Anticommuting sets for a compass model in a field on a graph of five sites and five bonds

Each site has a spin ½ with Pauli matrices X, Y, Z, and a string is a product of these. Enclose the lowest eigenvalue E₀ of
  (a) H = 2X₁X₂ + 2Z₁Z₃ + 2Y₂Y₃ + 2X₃X₄ + 2Z₄Z₅ − Y₁ − Y₂ − Y₃ − Y₄ − Y₅
  (b) H = −Z₁Z₂ − X₁X₃ − Y₂Y₃ − Z₃Z₄ − X₄X₅ − Z₁ − Z₂ − Z₃ − Z₄ − Z₅

Bounds are rounded outwards (lower ones down, upper ones up). Percentages come from the rounded numbers as printed.

(a) Giving each term its own lowest eigenvalue, E₀ ≥ −15. These terms anticommute:
  X₁X₂ with Z₁Z₃, Y₂Y₃, Y₁, Y₂
  Z₁Z₃ with Y₂Y₃, X₃X₄, Y₁, Y₃
  Y₂Y₃ with X₃X₄
  X₃X₄ with Z₄Z₅, Y₃, Y₄
  Z₄Z₅ with Y₄, Y₅
A sum Σ aP of mutually anticommuting strings squares to Σ a², so it is at least −√(Σ a²). Splitting the terms into such groups,
  2X₁X₂ + 2Z₁Z₃ + 2Y₂Y₃ ≥ −√(4 + 4 + 4) = −2√3
  2X₃X₄ − Y₄ + 2Z₄Z₅ ≥ −√(4 + 1 + 4) = −3
  −Y₁ − Y₂ − Y₃ − Y₅ ≥ −4 (term by term)
and E₀ ≥ −7 − 2√3 ≥ −10.4642.

Putting a = ⟨P⟩ gives Σ⟨P⟩² ≤ 1 on any such set. These inequalities can be added with weights, even where the sets overlap. The weighted sets
  3 × {X₁X₂, Y₂}
  3 × {X₁X₂, Z₁Z₃, Y₁}
  4 × {X₁X₂, Z₁Z₃, Y₂Y₃}
  2 × {Z₁Z₃, Y₂Y₃, X₃X₄}
  3 × {Z₁Z₃, X₃X₄, Y₃}
  4 × {X₃X₄, Z₄Z₅, Y₄}
  3 × {Z₄Z₅, Y₅}
add up to 10⟨X₁X₂⟩² + 12⟨Z₁Z₃⟩² + 6⟨Y₂Y₃⟩² + 9⟨X₃X₄⟩² + 7⟨Z₄Z₅⟩² + 3⟨Y₁⟩² + 3⟨Y₂⟩² + 3⟨Y₃⟩² + 4⟨Y₄⟩² + 3⟨Y₅⟩² ≤ 22. By Cauchy–Schwarz, with each squared coupling divided by its coefficient in that sum,
  ⟨H⟩² ≤ 22·(4/10 + 4/12 + 4/6 + 4/9 + 4/7 + 1/3 + 1/3 + 1/3 + 1/4 + 1/3) = 55429/630,
so E₀ ≥ −9.3800.

For an upper bound, take these blocks side by side (unnormalized, with Z = 1 on ↑):
  (5 − i)|↑↑↑⟩ − 7|↑↑↓⟩ + i|↑↓↑⟩ + (4 − 4i)|↑↓↓⟩ + (4 + 5i)|↓↑↑⟩ − i|↓↑↓⟩ − 7|↓↓↑⟩ + (5 + i)|↓↓↓⟩ on sites 1, 2 and 3, with ⟨Y₁⟩ = 134/225, ⟨Y₂⟩ = 146/225, ⟨X₃⟩ = −158/225, ⟨Y₃⟩ = −44/225, ⟨X₁X₂⟩ = −122/225, ⟨Z₁Z₃⟩ = −13/25, ⟨Y₂Y₃⟩ = −98/225
  (3 − 2i)|↑↑⟩ + (4 + 6i)|↑↓⟩ + 7|↓↑⟩ + 4i|↓↓⟩ on sites 4 and 5, with ⟨X₄⟩ = 9/13, ⟨Y₄⟩ = 6/13, ⟨Y₅⟩ = 54/65, ⟨Z₄Z₅⟩ = −36/65
A term's mean is the product of its parts' means in the blocks. This gives ⟨H⟩ = 2·(−122/225) + 2·(−13/25) + 2·(−98/225) + 2·(−158/225)·(9/13) + 2·(−36/65) − 134/225 − 146/225 + 44/225 − 6/13 − 54/65 ≤ −7.4167.

Hence −9.3800 ≤ E₀ ≤ −7.4167, a gap of 26% of the trial energy's depth below the spectrum's mean (at 0). Numerically (uncertified) E₀ ≈ −7.7834, so the lower bound has 81% of the slack. In the numerical ground state the sets have Σ⟨P⟩² ≈ 0.52, 0.95, 0.88, 0.76, 0.51, 0.97, 0.96. Equality in the bound would need, among other things, ⟨Y₃⟩ ≈ 0.78, ⟨Y₂Y₃⟩ ≈ −0.78 and ⟨Y₂⟩ ≈ 0.78, where that state has −0.01, −0.51 and 0.43.

(b) Term by term, E₀ ≥ −10. These terms anticommute:
  Z₁Z₂ with X₁X₃, Y₂Y₃
  X₁X₃ with Y₂Y₃, Z₃Z₄, Z₁, Z₃
  Y₂Y₃ with Z₃Z₄, Z₂, Z₃
  Z₃Z₄ with X₄X₅
  X₄X₅ with Z₄, Z₅
Grouping the terms,
  −X₁X₃ − Z₃ − Y₂Y₃ ≥ −√(1 + 1 + 1) = −√3
  −X₄X₅ − Z₅ ≥ −√(1 + 1) = −√2
  −Z₁ − Z₂ − Z₁Z₂ − Z₄ − Z₃Z₄ ≥ −5 (term by term)
and E₀ ≥ −5 − √2 − √3 ≥ −8.1463.

The weighted sets
  2 × {X₁X₃, Z₁}
  2 × {Z₁Z₂, X₁X₃, Y₂Y₃}
  2 × {X₁X₃, Y₂Y₃, Z₃}
  2 × {Y₂Y₃, Z₂}
  1 × {X₁X₃, Y₂Y₃, Z₃Z₄}
  1 × {Z₃Z₄, X₄X₅}
  2 × {X₄X₅, Z₄}
  2 × {X₄X₅, Z₅}
add up to 2⟨Z₁Z₂⟩² + 7⟨X₁X₃⟩² + 7⟨Y₂Y₃⟩² + 2⟨Z₃Z₄⟩² + 5⟨X₄X₅⟩² + 2⟨Z₁⟩² + 2⟨Z₂⟩² + 2⟨Z₃⟩² + 2⟨Z₄⟩² + 2⟨Z₅⟩² ≤ 14. By Cauchy–Schwarz,
  ⟨H⟩² ≤ 14·(1/2 + 1/7 + 1/7 + 1/2 + 1/5 + 1/2 + 1/2 + 1/2 + 1/2 + 1/2) = 279/5,
so E₀ ≥ −7.4700.

For an upper bound, take these blocks side by side:
  7|↑↑↑⟩ − |↑↓↓⟩ + |↓↑↓⟩ on sites 1, 2 and 3, with ⟨Z₁⟩ = ⟨Z₂⟩ = 49/51, ⟨Z₃⟩ = ⟨Z₁Z₂⟩ = 47/51, ⟨X₁X₃⟩ = ⟨Y₂Y₃⟩ = 14/51
  6|↑↑⟩ + |↓↓⟩ on sites 4 and 5, with ⟨Z₄⟩ = ⟨Z₅⟩ = 35/37, ⟨X₄X₅⟩ = 12/37
This gives ⟨H⟩ = −47/51 − 14/51 − 14/51 − (47/51)·(35/37) − 12/37 − 49/51 − 49/51 − 47/51 − 35/37 − 35/37 ≤ −7.4016.

Hence −7.4700 ≤ E₀ ≤ −7.4016, a gap of 0.92% of the trial energy's depth below the spectrum's mean (at 0). Numerically E₀ ≈ −7.4090, so the lower bound has 89% of the slack. In the ground state the sets have Σ⟨P⟩² ≈ 1.00, 1.00, 1.00, 1.00, 0.91, 0.90, 1.00, 1.00. Equality in the bound would need, among other things, ⟨X₄X₅⟩ ≈ 0.37, ⟨Z₃Z₄⟩ ≈ 0.94 and ⟨X₁X₃⟩ ≈ 0.27, where that state has 0.32, 0.89 and 0.24.